Moment hierarchy for the transverse-field Ising antiferromagnet on the square-kagome lattice, J = (1, 0.5), h = 0.5

Spins 1/2 with Pauli matrices X, Y, Z sit on the infinite square-kagome lattice (corner-sharing triangles around squares and octagons). Its 2D cell has six sites (A1, A2, B1 to B4), and B2(0,1) is B2 shifted by (0,1) cells. Each cell's twelve bonds form two symmetry classes:
class 1, J₁ = 1: A1–B1, A1–B2(0,1), A1–B3, A1–B4(0,1), A2–B1(−1,0), A2–B2(−1,0), A2–B3, A2–B4 (making a connected net)
class 2, J₂ = 0.5: B1–B2, B1–B3, B2–B4, B3–B4 (making squares)
H = Σ J ZᵢZⱼ − h Σ Xᵢ counts each bond once, with h = 0.5. Bound the ground-state energy per site, e.

Bounds and proved ranges are rounded outwards (lower ends down, upper ends up). Gaps and percentages come from the printed numbers.

Let z₁, z₂ be the means of ⟨ZZ⟩ over each class and x(A), x(B) those of ⟨X⟩ over each letter's sites. Then e = (4/3)z₁ + (1/3)z₂ − (1/6)x(A) − (1/3)x(B). Squares give a first bound. Products are symmetrized, so that anticommuting strings cancel, and a string outside H is bounded by ±1.
Call A1 site 0 and B1, B3, B2(0,1), B4(0,1) sites 1 to 4, with T₁ = Z₀Z₁+Z₀Z₂+Z₀Z₃+Z₀Z₄ and T₂ = X₀. For V = 3.32 + T₁ − 0.84 T₂,
  0 ≤ V² = 11.0224 + 6.64 T₁ − 5.5776 T₂ + T₁² − 1.68 T₁T₂ + 0.7056 T₂².
On average T₁ = 4z₁, T₂ = x(A), T₁² ≤ 12 + 4z₂, T₁T₂ = 0 and T₂² = 1, so 26.56 z₁ + 4z₂ − 5.5776 x(A) ≥ −23.728.
Call B1 site 0 and A1, A2(1,0), B2, B3 sites 1 to 4, with T₁ = Z₀Z₁+Z₀Z₂, T₂ = Z₀Z₃+Z₀Z₄ and T₃ = X₀. For V = −1.88 − 0.69 T₁ − 0.32 T₂ + T₃,
  0 ≤ V² = 3.5344 + 2.5944 T₁ + 1.2032 T₂ − 3.76 T₃ + 0.4761 T₁² + 0.4416 T₁T₂ − 1.38 T₁T₃ + 0.1024 T₂² − 0.64 T₂T₃ + T₃².
On average T₁ = 2z₁, T₂ = 2z₂, T₃ = x(B), T₁² ≤ 4, T₁T₂ ≤ 2 + 2z₁, T₁T₃ = 0, T₂² ≤ 4, T₂T₃ = 0 and T₃² = 1, so 6.072 z₁ + 2.4064 z₂ − 3.76 x(B) ≥ −7.7316.
Multiplying by 0.02993 and 0.08865 and adding gives e ≥ −1.39559 + R, with the remainder R = 0.00011 z₁ + 0.00029 z₂ + 0.00028 x(A) − 0.00001 x(B) (rounded away from zero). Since z₁ ≥ −1, z₂ ≥ −1, x(A) ≥ −1 and x(B) ≤ 1, R ≥ −0.00069. So e ≥ −1.3963.

Any state bounds e from above. These repeat a unit along the given cell vectors, perhaps with commuting or disjoint gates on top, so that interval arithmetic can evaluate them on the infinite lattice.
optimized unit | repeated by | e ≤
six unentangled spins | (1,0) (0,1) | −1.0869
six spins with 12 commuting gates exp(−iθSᶻSᶻ), one a bond, in local axes | (1,0) (0,1) | −1.0885
one 12-site cluster | (1,1) (1,−1) | −1.0881
one 12-site cluster joined by two 3-site gates | (1,1) (1,−1) | −1.0886

The matrix ⟨P†Q⟩ over any list of operators is positive semidefinite in every state. A ground state averaged over symmetries keeps its energy, so entries can be equated under translations and 8 point operations, and many vanish or coincide by spin symmetries and time reversal. Optimizing over the remaining entries, or moments, is a semidefinite program, whose dual certificate is verified in interval arithmetic. Lists are centred on A1 and B1, with 1 included, and reach is the sum of an operator's sites' distances from the centre, in bonds. For example, with A1, B1, B3, B2(0,1) as sites 0 to 3, the matrix's real part includes
P \ Q | Z₀ | Z₁ | Z₂ | Z₃ | iY₀
Z₀ | 1 | z₁ | z₁ | z₁ | x(A)
Z₁ | z₁ | 1 | z₂ | ⟨Z₁Z₃⟩ | 0
Z₂ | z₁ | z₂ | 1 | ⟨Z₂Z₃⟩ | 0
Z₃ | z₁ | ⟨Z₁Z₃⟩ | ⟨Z₂Z₃⟩ | 1 | 0
iY₀ | x(A) | 0 | 0 | 0 | 1

rung | operators added (how many at each centre) | moments | e ≥ | relative gap to −1.0886 | uncertified z₁, z₂, x(A), x(B) | seconds
1 | X, Y, Z to reach 1 (15+15); H's own bond strings to reach 1 (4+4) | 31 | −1.1211 | 3.0% | −0.83, 0.60, 0.32, 0.49 | <0.1
2 | X, Y, Z to reach 2 (39+36); H's own bond strings to reach 4 (20+18) | 163 | −1.1085 | 1.8% | −0.86, 0.71, 0.28, 0.48 | <0.1
3 | other Pauli strings on bonds to reach 2 (48+48) | 422 | −1.0901 | 0.14% | −0.88, 0.79, 0.16, 0.44 | 0.2
4 | products of spins two steps apart to reach 2 (108+99) | 1049 | −1.0892 | 0.055% | −0.89, 0.80, 0.15, 0.44 | 0.9
5 | three-spin products to reach 2 (162+162) | 1332 | −1.0890 | 0.037% | −0.89, 0.80, 0.15, 0.44 | 3
6 | X, Y, Z to reach 3 (69+72); H's own bond strings to reach 5 (32+30); other Pauli strings on bonds to reach 4 (160+144); products of spins two steps apart to reach 3 (180+189) | 6977 | −1.0888 | 0.018% | −0.89, 0.80, 0.15, 0.44 | 80
Three-spin products live on connected triples.

Starting from rung 5's −1.0890, each group of operators is either dropped or extended by one shell, and the extensions' gains were used to choose rung 6:
operators | e ≥ if dropped | next reach (how many) | moments | e ≥ if extended
X, Y, Z | −1.0890 | 3 (69+72) | 2670 | −1.0890
H's own bond strings | −1.0891 | 5 (32+30) | 1876 | −1.0890
other Pauli strings on bonds | −1.0891 | 3 (112+112) | 2579 | −1.0889
products of spins two steps apart | −1.0892 | 3 (180+189) | 2869 | −1.0889
three-spin products | −1.0892 | not run | – | –

Rung 6 raises the −1.3963 worked out above to −1.0888, with a separate certificate that isn't printed. So −1.0888 ≤ e ≤ −1.0886. Diagonalizing 12 sites with periods (1,1) (1,−1) gives an uncertified −1.0887. Minimizing and maximizing a mean under rung 5 and e ≤ −1.0886 bounds it too.
symmetry-averaged mean | rung 6, uncertified | best trial state | proved range
z₁ | −0.890 | −0.890 | −0.903 to −0.874
z₂ | 0.802 | 0.803 | 0.774 to 0.827
x(A) | 0.149 | 0.148 | not run
x(B) | 0.435 | 0.434 | 0.409 to 0.464
ZZ on A1–B2 (2 steps) | −0.887 | not run | −0.901 to −0.870
ZZ on A1–A2 (2 steps) | 0.975 | not run | 0.963 to 0.983
ZZ on A1–B1(−1,0) (3 steps) | −0.887 | not run | −0.902 to −0.869
ZZ on A1–A1(0,1) (3 steps) | 0.975 | not run | not run
ZZ on A1–A1(1,0) (4 steps) | 0.975 | not run | not run

At other values of h, rung 5 and a state with commuting gates, its repeating unit and angles chosen afresh for each row, give these bounds, beside the rung's uncertified means:
h | e ≥ | e ≤ | relative gap | z₁ | z₂ | x(A) | x(B) | ZZ on A1–B2
0.1 | −1.0038 | −1.0037 | 0.010% | −0.99 | 0.99 | 0.03 | 0.10 | −0.99
0.3 | −1.0331 | −1.0329 | 0.019% | −0.96 | 0.92 | 0.08 | 0.28 | −0.96
0.7 | −1.1693 | −1.1670 | 0.20% | −0.80 | 0.66 | 0.25 | 0.57 | −0.79
0.9 | −1.2732 | −1.2660 | 0.57% | −0.68 | 0.48 | 0.38 | 0.68 | −0.64
1.3 | −1.5520 | −1.5234 | 1.9% | −0.41 | 0.13 | 0.70 | 0.85 | −0.21